What the relaxed density matrices get wrong

Example 1: GeCl⁺ at 1.77 Å (singlet), in 6-31G

GeCl⁺, with its nuclei 1.77 Å apart along z. We keep 10 electrons in 21 localized RHF/6-31G orbitals, and freeze 38 core electrons. Filled in Hartree–Fock: 1 = s(Ge), 2 = σ(Ge–Cl), 3 = sp(Cl), 4 = px(Cl), 5 = py(Cl). Empty: 6 = px(Ge), 7 = py(Ge), 8 = σ*(Ge–Cl). Outer (empty, and beyond the valence shells): 9–17 = s, px, py, pz, dxy, dyz, dz², dxz, dx²−y² on Ge; 18–21 = s, px, py, pz on Cl.

H is the Hamiltonian in these orbitals, defined by its integrals rounded to doubles, and E₀ is its lowest singlet energy, in this finite basis and not the continuum. Energies are in millihartree, measured from the Hartree–Fock energy, rounded to −2534.14251 hartree. Hartree–Fock means the solution that our iterations reach, which need not be the lowest. Bounds are proved, rounding errors included, and other numbers are only computed. The bounds are rounded outwards, and the windows between them come from the printed numbers. A solve can stop short of its optimum, usually by under 0.1 millihartree, so two solves of the same program can differ slightly.

A lower bound L comes from a semidefinite program that writes H − L as a sum of squares, plus terms that vanish at this electron number and spin. The P, Q and G conditions supply the squares O†O in which O is a sum of terms a_p a_q (P), of terms a†_p a†_q (Q), or of terms a†_p a_q and a constant (G). The T2′ condition supplies (C + u)†(C + u) + (C + v)(C + v)†, whose three-body parts cancel. Here C is a sum of cubic terms a†_p a_q a_r, and u and v are sums of single annihilators. The T1 condition supplies C†C + CC† with C a sum of terms a_p a_q a_r. For a singlet, T1 and T2′ each split by the spin of C, into a doublet and a quartet part. The quartet part of T2′ has no u or v, so it is plain T2. The dual program minimizes the energy over one- and two-electron density matrices that give the vanishing terms a zero mean and no allowed square a negative one. No real state need have these relaxed density matrices. A square's mean is a quadratic form in its coefficients, so each condition says that this form's matrix has no negative eigenvalue. To write it, we normal-order the terms with respect to Hartree–Fock, and count distinct products of spin-orbital operators as orthonormal.

An upper bound comes from a trial state, for which we try two or more choices of orbitals and starting point, suggested by a rough solve with the whole T2′ doublet, and keep the most promising. Apart from the bound, we compute the state's second-order perturbation correction, from a random sample of its terms if there are too many to sum. After the rough solve, each solve starts near the trial state's density matrices or from an earlier solution, so a relaxed value that hardly affects the lower bound can stay too close to the trial state's.

A selected-CI trial state of about 400,000 determinants in natural orbitals gives E₀ ≤ −92.9, and second-order perturbation theory would lower its energy by 0.01. In the tables of lower bounds, each row adds its own conditions to P, Q and G. T2′ there means its doublet part. Some rows restrict the index triples pqr of C, but not u and v. Occupied means filled in Hartree–Fock, and outer orbitals are the empty ones beyond the valence shells. Before the bound comes the lowest eigenvalue of the added matrix at the relaxed density matrices of P, Q and G, in thousandths. A negative eigenvalue is a violation, and any above −0.05 is shown as 0.
conditions | T2′ triples | lowest eigenvalue | E₀ ≥ | window
(a) P, Q and G alone | 0 | – | −113.1 | 20.2
(b) T1 | – | −9.4 | −104.4 | 11.5
(c) T2 quartet | – | −6.5 | −103.4 | 10.5
(d) T2′ with a repeated index | 1281 | −14.7 | −109.3 | 16.4
(e) T2′ with q and r occupied | 525 | −6.0 | −106.0 | 13.1
(f) T2′ in full | 9261 | −23.9 | −93.6 | 0.7

To see how each relaxation gets below the truth, we compare its density matrices with the trial state's, which are themselves only approximate. Write H as its Hartree–Fock energy plus the Fock operator and the repulsion, both normal-ordered with respect to Hartree–Fock. The class (pq|rs) holds the repulsion's terms that move one electron from q to p and another from s to r, and their adjoints, where f is a filled spin orbital and e an empty one. These are their means.
part of H | trial state | (a) | (b) | (c) | (d) | (e) | (f)
Fock operator | 120.7 | 156.6 | 143.4 | 145.3 | 150.2 | 153.1 | 123.3
(fe|fe), double excitations | −180.6 | −222.0 | −204.2 | −202.2 | −214.0 | −205.4 | −181.8
(fe|ef), exchange between a hole and a particle | 33.2 | 43.4 | 39.2 | 38.7 | 41.7 | 41.9 | 33.6
(ff|ee), attraction between a hole and a particle | −123.0 | −246.3 | −189.4 | −195.6 | −208.5 | −227.7 | −127.2
(ff|ff), scattering of two holes | 36.6 | 88.8 | 67.2 | 64.8 | 72.8 | 76.9 | 37.7
(ee|ee), scattering of two particles | 32.1 | 81.0 | 57.0 | 59.6 | 63.7 | 72.9 | 33.4
(ff|fe), a hole making a particle–hole pair | −10.2 | −12.3 | −15.4 | −12.0 | −13.9 | −11.8 | −10.4
(ee|fe), a particle making a particle–hole pair | −1.8 | −2.0 | −2.0 | −1.9 | −1.3 | −5.8 | −2.0
total, before rounding | −93.0 | −113.0 | −104.4 | −103.3 | −109.3 | −106.0 | −93.6

The Fock operator charges for moving electrons. These are the changes in occupation from Hartree–Fock, in thousandths, for some of the orbitals.
orbital | trial state | (a) | (b) | (c) | (d) | (e) | (f)
1 s(Ge) | −70 | −81 | −78 | −79 | −80 | −90 | −71
2 σ(Ge–Cl) | −15 | −20 | −18 | −18 | −19 | −19 | −15
3 sp(Cl) | −13 | −18 | −16 | −17 | −17 | −17 | −13
4 px(Cl) | −28 | −37 | −35 | −35 | −35 | −36 | −28
6 px(Ge) | 47 | 55 | 54 | 55 | 54 | 60 | 48
8 σ*(Ge–Cl) | 22 | 27 | 26 | 26 | 26 | 28 | 22
9 outer s(Ge) | 3.9 | 6.5 | 6.0 | 5.3 | 5.5 | 5.3 | 4.0
10 outer px(Ge) | 2.4 | 3.5 | 3.2 | 3.1 | 3.7 | 3.2 | 2.5
13 outer dxy(Ge) | 0.1 | 0.1 | 0.1 | 0.1 | 0.1 | 0.1 | 0.1
18 outer s(Cl) | 5.8 | 9.2 | 7.1 | 7.4 | 8.3 | 8.0 | 5.9
19 outer px(Cl) | 7.1 | 10.0 | 8.2 | 8.4 | 9.4 | 9.0 | 7.2

Next we sort the amplitudes ⟨a†_a↑ a†_b↓ a_j↓ a_i↑⟩ of the double excitations by their size in the trial state. The entries are the sums of their squares, in thousandths.
size (leaving out those under 0.0003) | number | trial state | (a) | (b) | (c) | (d) | (e) | (f)
over 0.03 | 8 | 32.3 | 44.5 | 38.0 | 38.4 | 38.6 | 42.3 | 32.8
0.01 to 0.03 | 60 | 16.8 | 25.1 | 20.8 | 20.9 | 24.1 | 20.2 | 16.9
0.003 to 0.01 | 254 | 8.28 | 21.1 | 13.8 | 13.1 | 17.9 | 12.9 | 8.46
0.001 to 0.003 | 408 | 1.43 | 5.12 | 3.63 | 2.89 | 4.15 | 2.49 | 1.48
0.0003 to 0.001 | 466 | 0.18 | 1.1 | 0.59 | 0.52 | 0.93 | 0.36 | 0.18

Last, in each class, some of the single means that P, Q and G get most wrong. Each is of a†_p↑ a†_r↓ a_s↓ a_q↑, normal-ordered and in thousandths, and comes after its coefficient (pq|rs) in H.

Double excitations:
p,q,r,s | (pq|rs) | trial state | (a) | (b) | (c) | (d) | (e) | (f)
1,6,1,6: s(Ge), px(Ge), s(Ge), px(Ge) | 72 | −106.4 | −116.7 | −111.6 | −113.1 | −110.8 | −116.2 | −106.9
3,8,3,18: sp(Cl), σ*(Ge–Cl), sp(Cl), outer s(Cl) | −9 | 4.6 | 14.5 | 8.9 | 7.1 | 9.9 | 8.2 | 4.7
4,6,4,6: px(Cl), px(Ge), px(Cl), px(Ge) | 47 | −47.2 | −61.6 | −53.7 | −54.2 | −55.9 | −59.5 | −48.0
5,7,4,6: py(Cl), py(Ge), px(Cl), px(Ge) | 37 | −35.6 | −50.7 | −41.7 | −41.1 | −45.5 | −47.9 | −36.2
5,6,5,6: py(Cl), px(Ge), py(Cl), px(Ge) | 5 | −3.9 | 8.2 | 0.9 | −1.8 | −1.6 | 1.9 | −3.8
8,5,7,2: σ*(Ge–Cl), py(Cl), py(Ge), σ(Ge–Cl) | 9 | −7.1 | −18.9 | −12.0 | −12.9 | −16.1 | −13.4 | −7.4
8,1,8,1: σ*(Ge–Cl), s(Ge), σ*(Ge–Cl), s(Ge) | 48 | −41.3 | −55.3 | −50.7 | −46.5 | −48.3 | −46.7 | −41.7
18,4,18,4: outer s(Cl), px(Cl), outer s(Cl), px(Cl) | 22 | −10.6 | −24.4 | −16.2 | −16.4 | −15.5 | −13.4 | −10.7

Exchange between a hole and a particle:
p,q,r,s | (pq|rs) | trial state | (a) | (b) | (c) | (d) | (e) | (f)
3,8,6,4: sp(Cl), σ*(Ge–Cl), px(Ge), px(Cl) | −12 | −2.2 | −3.5 | −2.8 | −2.7 | −3.4 | −3.3 | −2.3
6,4,5,7: px(Ge), px(Cl), py(Cl), py(Ge) | 37 | 6.9 | 9.3 | 8.2 | 7.5 | 8.5 | 9.7 | 7.1
6,5,5,6: px(Ge), py(Cl), py(Cl), px(Ge) | 5 | −0.6 | −1.9 | −1.4 | −0.6 | −1.3 | −1.3 | −0.5

Attraction between a hole and a particle:
p,q,r,s | (pq|rs) | trial state | (a) | (b) | (c) | (d) | (e) | (f)
1,1,8,8: s(Ge), s(Ge), σ*(Ge–Cl), σ*(Ge–Cl) | 329 | −2.9 | −8.0 | −5.4 | −6.5 | −6.5 | −7.5 | −3.1
4,4,6,6: px(Cl), px(Cl), px(Ge), px(Ge) | 287 | −3.4 | −8.6 | −5.8 | −6.1 | −5.3 | −7.4 | −3.5
5,5,6,6: py(Cl), py(Cl), px(Ge), px(Ge) | 272 | −2.1 | −5.1 | −4.4 | −3.6 | −3.5 | −4.3 | −2.0
6,6,1,1: px(Ge), px(Ge), s(Ge), s(Ge) | 357 | −13.6 | −20.9 | −17.1 | −18.9 | −18.1 | −22.9 | −14.1

Scattering of two holes:
p,q,r,s | (pq|rs) | trial state | (a) | (b) | (c) | (d) | (e) | (f)
1,1,1,1: s(Ge), s(Ge), s(Ge), s(Ge) | 444 | 31.1 | 37.3 | 35.8 | 34.7 | 36.0 | 36.8 | 31.5
1,1,3,3: s(Ge), s(Ge), sp(Cl), sp(Cl) | 199 | 0.5 | 5.8 | 3.4 | 4.4 | 3.9 | 5.0 | 0.6
3,3,3,3: sp(Cl), sp(Cl), sp(Cl), sp(Cl) | 643 | 2.1 | 5.6 | 4.3 | 3.7 | 4.7 | 4.3 | 2.1
4,4,1,1: px(Cl), px(Cl), s(Ge), s(Ge) | 238 | 0.9 | 11.2 | 4.8 | 6.6 | 6.0 | 11.5 | 1.4

Scattering of two particles:
p,q,r,s | (pq|rs) | trial state | (a) | (b) | (c) | (d) | (e) | (f)
6,6,6,6: px(Ge), px(Ge), px(Ge), px(Ge) | 347 | 15.0 | 20.0 | 18.2 | 18.3 | 17.5 | 20.6 | 15.2
6,6,7,7: px(Ge), px(Ge), py(Ge), py(Ge) | 310 | 2.0 | 6.1 | 4.2 | 4.6 | 3.2 | 6.0 | 2.1
6,6,8,8: px(Ge), px(Ge), σ*(Ge–Cl), σ*(Ge–Cl) | 309 | 1.4 | 3.4 | 2.8 | 3.2 | 2.8 | 3.2 | 1.5
8,8,8,8: σ*(Ge–Cl), σ*(Ge–Cl), σ*(Ge–Cl), σ*(Ge–Cl) | 344 | 4.0 | 7.1 | 6.6 | 6.1 | 6.4 | 7.1 | 4.2

A hole making a particle–hole pair:
p,q,r,s | (pq|rs) | trial state | (a) | (b) | (c) | (d) | (e) | (f)
1,6,1,4: s(Ge), px(Ge), s(Ge), px(Cl) | 22 | 2.3 | 3.5 | 2.7 | 2.8 | 2.1 | 2.9 | 2.2
2,1,7,5: σ(Ge–Cl), s(Ge), py(Ge), py(Cl) | 5 | 0.0 | 1.2 | 0.6 | 0.5 | 0.9 | 1.3 | 0.0
4,5,5,6: px(Cl), py(Cl), py(Cl), px(Ge) | −7 | 0.3 | 1.6 | 0.6 | 0.7 | 0.6 | 1.2 | 0.4
8,1,1,1: σ*(Ge–Cl), s(Ge), s(Ge), s(Ge) | −28 | 1.1 | 2.4 | 2.0 | 1.4 | 1.4 | 1.9 | 1.1

A particle making a particle–hole pair:
p,q,r,s | (pq|rs) | trial state | (a) | (b) | (c) | (d) | (e) | (f)
1,7,8,7: s(Ge), py(Ge), σ*(Ge–Cl), py(Ge) | 15 | −2.5 | −3.3 | −3.2 | −2.9 | −3.1 | −3.6 | −2.6
4,6,7,20: px(Cl), px(Ge), py(Ge), outer py(Cl) | −17 | −0.4 | 0.8 | 0.1 | −0.1 | 0.2 | 1.8 | −0.3
6,5,6,7: px(Ge), py(Cl), px(Ge), py(Ge) | 4 | −1.1 | 0.1 | −1.0 | −1.0 | −1.0 | −0.2 | −1.0

With P, Q and G alone, 16 of the 30 errors here that have a nonzero coefficient lower the energy. Over whole classes, that relaxation's errors are 35.9 in the Fock operator, −41.4 in the double excitations, 10.2 in the exchange, −123.3 + 52.2 + 48.9 = −22.2 in the attraction and scattering together, and −2.1 − 0.2 = −2.3 in the last two classes.

Example 2: germene with its C–H4 bond stretched to 1.20 Å, in 6-31G

The definitions and methods carry over from above, with every symbol now referring to this example.

Germene (CH₄Ge, SMILES C=[GeH2]), with its C–H4 bond stretched from 1.08 to 1.20 Å. Its nuclei are fixed at these points, in Å:
C 0.096 −0.02 −1.463
Ge −0.029 0.002 0.33
H3 −0.114 −0.931 −2.003
H4 −0.122 0.981 −2.087
H5 0.278 −1.212 1.164
H6 0.296 1.23 1.135
We keep 12 electrons in 29 localized RHF/6-31G orbitals, and freeze 30 core electrons. Filled in Hartree–Fock: 1 = σ(C–Ge), 2 = π(C–Ge), 3 = σ(C–H3), 4 = σ(C–H4), 5 = σ(Ge–H5), 6 = σ(Ge–H6). Empty: 7 = σ*(C–Ge), 8 = π*(C–Ge), 9 = σ*(C–H3), 10 = σ*(C–H4), 11 = σ*(Ge–H5), 12 = σ*(Ge–H6). Outer (empty, and beyond the valence shells): 13–16 = s, px, py, pz on C; 17–25 = s, px, py, pz, dxy, dyz, dz², dxz, dx²−y² on Ge; 26 = s on H3; 27 = s on H4; 28 = s on H5; 29 = s on H6.

Energies are in millihartree, measured from the Hartree–Fock energy, rounded to −2115.10682 hartree.

We use the doublet part of T2′, in which C has spin ½ and is a sum of terms E_pq a_r, where E_pq = a†_p↑ a_q↑ + a†_p↓ a_q↓.

A selected-CI trial state of about 1.4 million determinants in localized orbitals gives E₀ ≤ −196.1, and second-order perturbation theory would lower its energy by 0.77.
conditions | T2′ triples | lowest eigenvalue | E₀ ≥ | window
(a) P, Q and G alone | 0 | – | −249.6 | 53.5
(b) T2′ with at least one index occupied | 12222 | −34.7 | −201.0 | 4.9
(c) T2′ in full | 24389 | −35.5 | −198.5 | 2.4

part of H | trial state | (a) | (b) | (c)
Fock operator | 261.2 | 350.3 | 281.2 | 271.7
(fe|fe), double excitations | −374.1 | −479.8 | −385.2 | −380.1
(fe|ef), exchange between a hole and a particle | 77.7 | 110.6 | 82.0 | 79.4
(ff|ee), attraction between a hole and a particle | −309.7 | −690.0 | −353.2 | −323.7
(ff|ff), scattering of two holes | 81.5 | 242.0 | 97.1 | 85.2
(ee|ee), scattering of two particles | 86.3 | 246.3 | 99.6 | 90.1
(ff|fe), a hole making a particle–hole pair | −3.1 | −9.9 | −5.3 | −4.2
(ee|fe), a particle making a particle–hole pair | −15.9 | −19.1 | −17.1 | −17.1
total, before rounding | −196.1 | −249.5 | −200.9 | −198.5

These are the changes in occupation from Hartree–Fock, in thousandths, for some of the orbitals.
orbital | trial state | (a) | (b) | (c)
1 σ(C–Ge) | −36 | −48 | −40 | −38
2 π(C–Ge) | −156 | −205 | −169 | −160
3 σ(C–H3) | −30 | −40 | −33 | −32
4 σ(C–H4) | −38 | −48 | −41 | −40
5 σ(Ge–H5) | −32 | −46 | −35 | −34
7 σ*(C–Ge) | 32 | 45 | 35 | 33
8 π*(C–Ge) | 144 | 170 | 154 | 148
9 σ*(C–H3) | 23 | 33 | 25 | 24
10 σ*(C–H4) | 31 | 42 | 34 | 32
11 σ*(Ge–H5) | 27 | 40 | 30 | 28
13 outer s(C) | 2.6 | 4.0 | 2.8 | 2.7
14 outer px(C) | 7.1 | 9.3 | 7.7 | 7.4
17 outer s(Ge) | 4.1 | 8.0 | 4.9 | 4.6
18 outer px(Ge) | 4.0 | 7.3 | 4.6 | 4.3
21 outer dxy(Ge) | 0.2 | 0.2 | 0.2 | 0.2
26 outer s(H3) | 2.8 | 3.9 | 3.0 | 2.9

Next we sort the amplitudes ⟨a†_a↑ a†_b↓ a_j↓ a_i↑⟩ of the double excitations by their size in the trial state.
size (leaving out those under 0.0003) | number | trial state | (a) | (b) | (c)
over 0.03 | 8 | 93.7 | 121 | 96.5 | 94.5
0.01 to 0.03 | 72 | 18.4 | 34.0 | 19.7 | 19.1
0.003 to 0.01 | 621 | 17.2 | 63.0 | 19.1 | 18.3
0.001 to 0.003 | 1679 | 4.89 | 23.4 | 5.72 | 5.44
0.0003 to 0.001 | 3613 | 1.22 | 10.3 | 1.51 | 1.43

Last, in each class, some of the single means that P, Q and G get most wrong.

Double excitations:
p,q,r,s | (pq|rs) | trial state | (a) | (b) | (c)
1,9,1,10: σ(C–Ge), σ*(C–H3), σ(C–Ge), σ*(C–H4) | −16 | 7.8 | 33.8 | 8.8 | 8.4
3,9,3,9: σ(C–H3), σ*(C–H3), σ(C–H3), σ*(C–H3) | 157 | −80.1 | −101.2 | −81.5 | −80.6
4,10,4,10: σ(C–H4), σ*(C–H4), σ(C–H4), σ*(C–H4) | 159 | −98.5 | −118.8 | −100.1 | −99.0
5,8,6,8: σ(Ge–H5), π*(C–Ge), σ(Ge–H6), π*(C–Ge) | 9 | −6.0 | −26.7 | −6.4 | −6.3
6,12,6,12: σ(Ge–H6), σ*(Ge–H6), σ(Ge–H6), σ*(Ge–H6) | 121 | −91.7 | −112.1 | −93.2 | −92.3

Exchange between a hole and a particle:
p,q,r,s | (pq|rs) | trial state | (a) | (b) | (c)
2,8,11,4: π(C–Ge), π*(C–Ge), σ*(Ge–H5), σ(C–H4) | 16 | 3.5 | 7.7 | 3.8 | 3.6
2,8,12,3: π(C–Ge), π*(C–Ge), σ*(Ge–H6), σ(C–H3) | 15 | 3.4 | 7.4 | 3.6 | 3.5

Attraction between a hole and a particle:
p,q,r,s | (pq|rs) | trial state | (a) | (b) | (c)
2,2,8,8: π(C–Ge), π(C–Ge), π*(C–Ge), π*(C–Ge) | 357 | −61.3 | −75.5 | −65.3 | −62.5
5,5,7,7: σ(Ge–H5), σ(Ge–H5), σ*(C–Ge), σ*(C–Ge) | 281 | −0.8 | −8.3 | −1.3 | −1.0
6,6,7,7: σ(Ge–H6), σ(Ge–H6), σ*(C–Ge), σ*(C–Ge) | 282 | −0.8 | −8.3 | −1.3 | −1.0
6,6,8,8: σ(Ge–H6), σ(Ge–H6), π*(C–Ge), π*(C–Ge) | 265 | −1.7 | −11.5 | −2.7 | −2.0

Scattering of two holes:
p,q,r,s | (pq|rs) | trial state | (a) | (b) | (c)
1,1,1,1: σ(C–Ge), σ(C–Ge), σ(C–Ge), σ(C–Ge) | 587 | 6.3 | 16.2 | 6.9 | 6.6
2,2,5,5: π(C–Ge), π(C–Ge), σ(Ge–H5), σ(Ge–H5) | 240 | 2.3 | 13.7 | 4.0 | 2.8
2,2,6,6: π(C–Ge), π(C–Ge), σ(Ge–H6), σ(Ge–H6) | 240 | 2.3 | 13.6 | 4.0 | 2.8

Scattering of two particles:
p,q,r,s | (pq|rs) | trial state | (a) | (b) | (c)
8,8,8,8: π*(C–Ge), π*(C–Ge), π*(C–Ge), π*(C–Ge) | 371 | 58.1 | 72.7 | 61.0 | 58.8
8,8,10,10: π*(C–Ge), π*(C–Ge), σ*(C–H4), σ*(C–H4) | 337 | 2.7 | 9.2 | 3.2 | 2.7
10,10,10,10: σ*(C–H4), σ*(C–H4), σ*(C–H4), σ*(C–H4) | 627 | 10.5 | 17.0 | 11.0 | 10.7
11,11,11,11: σ*(Ge–H5), σ*(Ge–H5), σ*(Ge–H5), σ*(Ge–H5) | 475 | 9.6 | 16.4 | 10.0 | 9.8

A hole making a particle–hole pair:
p,q,r,s | (pq|rs) | trial state | (a) | (b) | (c)
1,2,3,8: σ(C–Ge), π(C–Ge), σ(C–H3), π*(C–Ge) | 16 | 0.0 | −2.7 | −0.1 | −0.1
1,2,4,8: σ(C–Ge), π(C–Ge), σ(C–H4), π*(C–Ge) | 15 | 0.0 | −2.8 | −0.1 | −0.1

A particle making a particle–hole pair:
p,q,r,s | (pq|rs) | trial state | (a) | (b) | (c)
5,9,8,8: σ(Ge–H5), σ*(C–H3), π*(C–Ge), π*(C–Ge) | 1 | 0.1 | 2.1 | 0.1 | 0.1
6,10,8,8: σ(Ge–H6), σ*(C–H4), π*(C–Ge), π*(C–Ge) | 1 | 0.1 | 2.5 | 0.1 | 0.1

With P, Q and G alone, 11 of the 22 errors here that have a nonzero coefficient lower the energy. Over whole classes, that relaxation's errors are 89.1 in the Fock operator, −105.7 in the double excitations, 32.9 in the exchange, −380.3 + 160.5 + 160.0 = −59.8 in the attraction and scattering together, and −6.8 − 3.2 = −10.0 in the last two classes.

Example 3: difluorosilylene with its Si–F3 bond stretched to 1.85 Å, in 6-31G

The definitions and methods carry over from above, with every symbol now referring to this example.

Difluorosilylene (F₂Si, SMILES F[Si]F, with its heavy atoms numbered from the left), with its Si–F3 bond stretched from 1.62 to 1.85 Å. Its nuclei are fixed at these points, in Å:
F1 0.62 −1.136 0
Si −0.659 −0.148 0
F3 0.405 1.366 0
We keep 18 electrons in 24 localized RHF/6-31G orbitals, and freeze 14 core electrons. Filled in Hartree–Fock: 1 = sp(F1), 2 = p(F1), 3 = pz(F1), 4 = σ(F1–Si), 5 = s(Si), 6 = σ(Si–F3), 7 = sp(F3), 8 = p(F3), 9 = pz(F3). Empty: 10 = pz(Si), 11 = p(Si), 12 = σ*(F1–Si). Outer (empty, and beyond the valence shells): 13–16 = s, px, py, pz on F1; 17–20 = s, px, py, pz on Si; 21–24 = s, px, py, pz on F3.

Energies are in millihartree, measured from the Hartree–Fock energy, rounded to −487.77688 hartree.

We use the doublet part of T2′, in which C has spin ½ and is a sum of terms E_pq a_r, where E_pq = a†_p↑ a_q↑ + a†_p↓ a_q↓.

A selected-CI trial state of about 2 million determinants in localized orbitals gives E₀ ≤ −307.2, and second-order perturbation theory would lower its energy by 1.4.
conditions | T2′ triples | lowest eigenvalue | E₀ ≥ | window
(a) P, Q and G alone | 0 | – | −363.6 | 56.4
(b) T2′ with p empty and q and r occupied, or the reverse | 3240 | −15.6 | −343.3 | 36.1
(c) T2′ with at least one index occupied | 10449 | −36.6 | −312.9 | 5.7
(d) T2′ in full | 13824 | −37.2 | −311.0 | 3.8

part of H | trial state | (a) | (b) | (c) | (d)
Fock operator | 337.5 | 454.4 | 444.3 | 363.2 | 355.6
(fe|fe), double excitations | −604.8 | −718.2 | −669.6 | −619.5 | −615.5
(fe|ef), exchange between a hole and a particle | 132.7 | 168.0 | 170.2 | 139.4 | 137.0
(ff|ee), attraction between a hole and a particle | −307.3 | −717.5 | −671.8 | −342.3 | −328.3
(ff|ff), scattering of two holes | 89.6 | 259.5 | 236.8 | 99.4 | 94.3
(ee|ee), scattering of two particles | 71.9 | 240.8 | 223.2 | 81.1 | 77.3
(ff|fe), a hole making a particle–hole pair | −29.6 | −45.9 | −63.7 | −35.4 | −32.8
(ee|fe), a particle making a particle–hole pair | 2.7 | −4.7 | −12.6 | 1.3 | 1.6
total, before rounding | −307.3 | −363.5 | −343.2 | −312.8 | −310.7

These are the changes in occupation from Hartree–Fock, in thousandths, for some of the orbitals.
orbital | trial state | (a) | (b) | (c) | (d)
1 sp(F1) | −15 | −21 | −20 | −16 | −16
2 p(F1) | −21 | −34 | −32 | −24 | −23
3 pz(F1) | −27 | −42 | −42 | −30 | −29
4 σ(F1–Si) | −20 | −27 | −26 | −21 | −21
5 s(Si) | −61 | −86 | −93 | −68 | −66
6 σ(Si–F3) | −29 | −42 | −42 | −32 | −31
7 sp(F3) | −14 | −20 | −20 | −15 | −15
8 p(F3) | −22 | −36 | −34 | −25 | −24
9 pz(F3) | −29 | −50 | −50 | −35 | −33
10 pz(Si) | 58 | 104 | 108 | 68 | 65
11 p(Si) | 43 | 65 | 71 | 49 | 46
12 σ*(F1–Si) | 30 | 48 | 50 | 35 | 33
13 outer s(F1) | 7.1 | 9.7 | 8.5 | 7.4 | 7.3
14 outer px(F1) | 12 | 14 | 13 | 12 | 12
17 outer s(Si) | 6 | 12 | 10 | 7 | 7
18 outer px(Si) | 4.2 | 7.2 | 6.3 | 4.7 | 4.6

Next we sort the amplitudes ⟨a†_a↑ a†_b↓ a_j↓ a_i↑⟩ of the double excitations by their size in the trial state.
size (leaving out those under 0.0003) | number | trial state | (a) | (b) | (c) | (d)
over 0.03 | 8 | 26.7 | 37.5 | 38.0 | 28.0 | 27.3
0.01 to 0.03 | 161 | 39.0 | 63.5 | 55.0 | 41.2 | 40.6
0.003 to 0.01 | 565 | 19.4 | 41.0 | 30.4 | 21.1 | 20.6
0.001 to 0.003 | 1167 | 3.91 | 15.9 | 7.28 | 4.52 | 4.42
0.0003 to 0.001 | 1983 | 0.68 | 9.5 | 1.8 | 0.90 | 0.87

Last, in each class, some of the single means that P, Q and G get most wrong.

Double excitations:
p,q,r,s | (pq|rs) | trial state | (a) | (b) | (c) | (d)
2,11,3,10: p(F1), p(Si), pz(F1), pz(Si) | 23 | −15.2 | −32.5 | −31.0 | −17.3 | −16.7
3,10,3,10: pz(F1), pz(Si), pz(F1), pz(Si) | 40 | −29.8 | −50.7 | −53.5 | −32.7 | −31.9
5,11,5,11: s(Si), p(Si), s(Si), p(Si) | 67 | −78.8 | −98.3 | −97.1 | −81.5 | −79.9
5,12,5,12: s(Si), σ*(F1–Si), s(Si), σ*(F1–Si) | 39 | −33.3 | −54.0 | −50.4 | −35.9 | −34.5
6,11,9,10: σ(Si–F3), p(Si), pz(F3), pz(Si) | 35 | −23.6 | −38.3 | −38.6 | −25.3 | −24.7
8,12,9,10: p(F3), σ*(F1–Si), pz(F3), pz(Si) | −14 | 10.0 | 22.4 | 22.1 | 12.1 | 11.4
9,10,9,10: pz(F3), pz(Si), pz(F3), pz(Si) | 28 | −25.4 | −45.0 | −52.4 | −30.0 | −28.9

Exchange between a hole and a particle:
p,q,r,s | (pq|rs) | trial state | (a) | (b) | (c) | (d)
2,11,10,3: p(F1), p(Si), pz(Si), pz(F1) | 23 | 3.3 | 8.2 | 8.7 | 4.1 | 3.8
8,12,10,9: p(F3), σ*(F1–Si), pz(Si), pz(F3) | −14 | −2.8 | −7.8 | −8.2 | −3.7 | −3.4
9,10,10,9: pz(F3), pz(Si), pz(Si), pz(F3) | 28 | 5.6 | 12.2 | 13.2 | 7.8 | 7.2

Attraction between a hole and a particle:
p,q,r,s | (pq|rs) | trial state | (a) | (b) | (c) | (d)
5,5,10,10: s(Si), s(Si), pz(Si), pz(Si) | 368 | −15.1 | −28.8 | −30.6 | −17.2 | −16.5
5,5,11,11: s(Si), s(Si), p(Si), p(Si) | 363 | −8.4 | −20.6 | −23.1 | −10.0 | −9.3

Scattering of two holes:
p,q,r,s | (pq|rs) | trial state | (a) | (b) | (c) | (d)
3,3,5,5: pz(F1), pz(F1), s(Si), s(Si) | 251 | 0.7 | 11.3 | 10.6 | 1.5 | 1.1
5,5,5,5: s(Si), s(Si), s(Si), s(Si) | 456 | 26.3 | 37.5 | 38.2 | 28.3 | 27.3
5,5,9,9: s(Si), s(Si), pz(F3), pz(F3) | 233 | 0.7 | 12.4 | 12.0 | 1.6 | 1.3

Scattering of two particles:
p,q,r,s | (pq|rs) | trial state | (a) | (b) | (c) | (d)
10,10,10,10: pz(Si), pz(Si), pz(Si), pz(Si) | 369 | 16.0 | 26.0 | 27.7 | 17.6 | 16.6
11,11,11,11: p(Si), p(Si), p(Si), p(Si) | 367 | 10.4 | 18.8 | 19.1 | 11.5 | 10.8

A hole making a particle–hole pair:
p,q,r,s | (pq|rs) | trial state | (a) | (b) | (c) | (d)
3,3,3,10: pz(F1), pz(F1), pz(F1), pz(Si) | −134 | 1.5 | 3.8 | 4.5 | 2.1 | 1.9
3,5,10,5: pz(F1), s(Si), pz(Si), s(Si) | 14 | 3.4 | 6.3 | 5.9 | 3.6 | 3.6
5,9,5,10: s(Si), pz(F3), s(Si), pz(Si) | 11 | 4.4 | 7.8 | 8.2 | 4.8 | 4.8
9,9,9,10: pz(F3), pz(F3), pz(F3), pz(Si) | −117 | 1.7 | 4.5 | 5.2 | 2.7 | 2.4

A particle making a particle–hole pair:
p,q,r,s | (pq|rs) | trial state | (a) | (b) | (c) | (d)
3,10,10,10: pz(F1), pz(Si), pz(Si), pz(Si) | 13 | −1.4 | −5.0 | −5.0 | −2.2 | −1.8
5,10,12,10: s(Si), pz(Si), σ*(F1–Si), pz(Si) | −23 | 2.5 | 6.2 | 4.6 | 3.6 | 3.2
6,11,10,10: σ(Si–F3), p(Si), pz(Si), pz(Si) | 19 | −1.1 | −3.8 | −4.2 | −1.7 | −1.4
9,10,10,10: pz(F3), pz(Si), pz(Si), pz(Si) | 15 | −1.5 | −5.2 | −5.4 | −2.7 | −2.2

With P, Q and G alone, 15 of the 25 errors here that have a nonzero coefficient lower the energy. Over whole classes, that relaxation's errors are 116.9 in the Fock operator, −113.4 in the double excitations, 35.3 in the exchange, −410.2 + 169.9 + 168.9 = −71.4 in the attraction and scattering together, and −16.3 − 7.4 = −23.7 in the last two classes.